The mixture A₆B₂ in a two-dimensional trap, with Gaussian forces

Six bosons A of mass 2 and two bosons B of mass 1 move in ℝ², each with p²/2m + ½mx² (ħ = ω = 1). A pair at distance r has V = exp(−r²) for AA, V = −2 exp(−r²) for AB and V = 0 for BB. E is the ground-state energy.

Bounds, including those on the pairs' levels, are rounded outwards (lower ones down, upper ones up). The gap and percentages come from the printed numbers.

The total mass is 12 + 2 = 14. Post's identity makes H − 1 a sum of pair terms ½wp² + ½kr² + V, with k = mm′/14 and w = (m + m′)²/(14mm′). Bazley's projection certifies their levels.
pair | number | k | w | √(wk) | first order | level ≥
AA | 15 | 2/7 | 2/7 | 0.2857 | 0.2857 + 0.5000 | 0.6486
AB | 12 | 1/7 | 9/28 | 0.2143 | 0.2143 − 0.8000 | −1.0040
BB | 1 | 1/14 | 2/7 | 0.14286 | 0.1429 + 0 | 0.1428
So E ≥ 1 + 15 × 0.6486 − 12 × 1.0040 + 0.1428 = −1.1762.

The internal kinetic energy of A₆ and B₂ can be reshared, since any normalized mix of pᵢ − P/N, pⱼ − P′/N′ and two species' relative momentum is conjugate to r, with P and P′ their total momenta. A share s from N bosons of total mass M gives like pairs w = 4s/M, and n unlike pairs √w = Σ√(s(N − 1)²/Mn) + √((M + M′)²/14MM′n). A gives 0.24 (was 6/7) to AA and 0.76 (was 1/7) to AB; B gives 0.985 (was 6/7) to AB and 0.015 (was 1/7) to BB (0.31 s to optimize).
pair | w, rounded down | √(wk) | first order | level ≥
AA | 0.24 × 1/3 ≥ 0.080000 | 0.1512 | 0.1512 + 0.6540 | 0.5549
AB | [√(0.76 × 25/144) + √(0.985 × 1/24) + √(7/144)]² ≥ 0.61828 | 0.2972 | 0.2972 − 0.6493 | −0.7033
BB | 0.015 × 2 ≥ 0.030000 | 0.04629 | 0.0463 + 0 | 0.0462
Now E ≥ 1 + 15 × 0.5549 − 12 × 0.7033 + 0.0462 = 0.9301.

From above take exp(−½Σar²), with a = 0.16 for AA, 0.44 for AB and 0.12 for BB. A pair has ⟨r²⟩ = R and ⟨exp(−r²)⟩ = (1 + R)^(−1), where R is its resistance in a network of conductances a. Modes within A have stiffness 6 × 0.16 + 2 × 0.44 = 1.84 and within B have stiffness 6 × 0.44 + 2 × 0.12 = 2.88. Energies are rounded up.
pair | R | (1/2)a(1/m + 1/m′) | (1/2)kR | ⟨V⟩ | all such pairs
AA | 2/1.84 ≈ 1.087 | 0.0800 | 0.1553 | 0.4792 | 10.7175
AB | (5/6)/1.84 + (1/2)/2.88 + 1/5.280 ≈ 0.8159 | 0.3300 | 0.0583 | −1.1013 | −8.5560
BB | 2/2.88 ≈ 0.69444 | 0.1200 | 0.0249 | 0 | 0.1449
With the centre of mass, E ≤ 3.3064.

So 0.9301 ≤ E ≤ 3.3064. The gap 2.3763 is 12% of the trial state's Σ|⟨V⟩| = 20.4, and resharing closed 47% of Post's. Gaussians of the unrounded widths overshoot the reshared levels by totals of 1.7460 for AA, 0.4703 for AB and 0.0003 for BB, leaving 0.1597 for the trial state's extra kinetic energy and rounding. Attraction wins, as E is below the free 8. Without the trap this state has internal energy −0.747 or less, so some of the atoms bind by themselves.

Changing only AB gives:
V for AB | A's share to AB | Post | reshared | upper
2 exp(−r²) | 0.26 | 17.504 | 17.545 | 20.249
−exp(−r²) | 0.609 | 7.041 | 7.925 | 9.375
−4 exp(−r²) | 0.872 | −19.648 | −15.298 | −11.514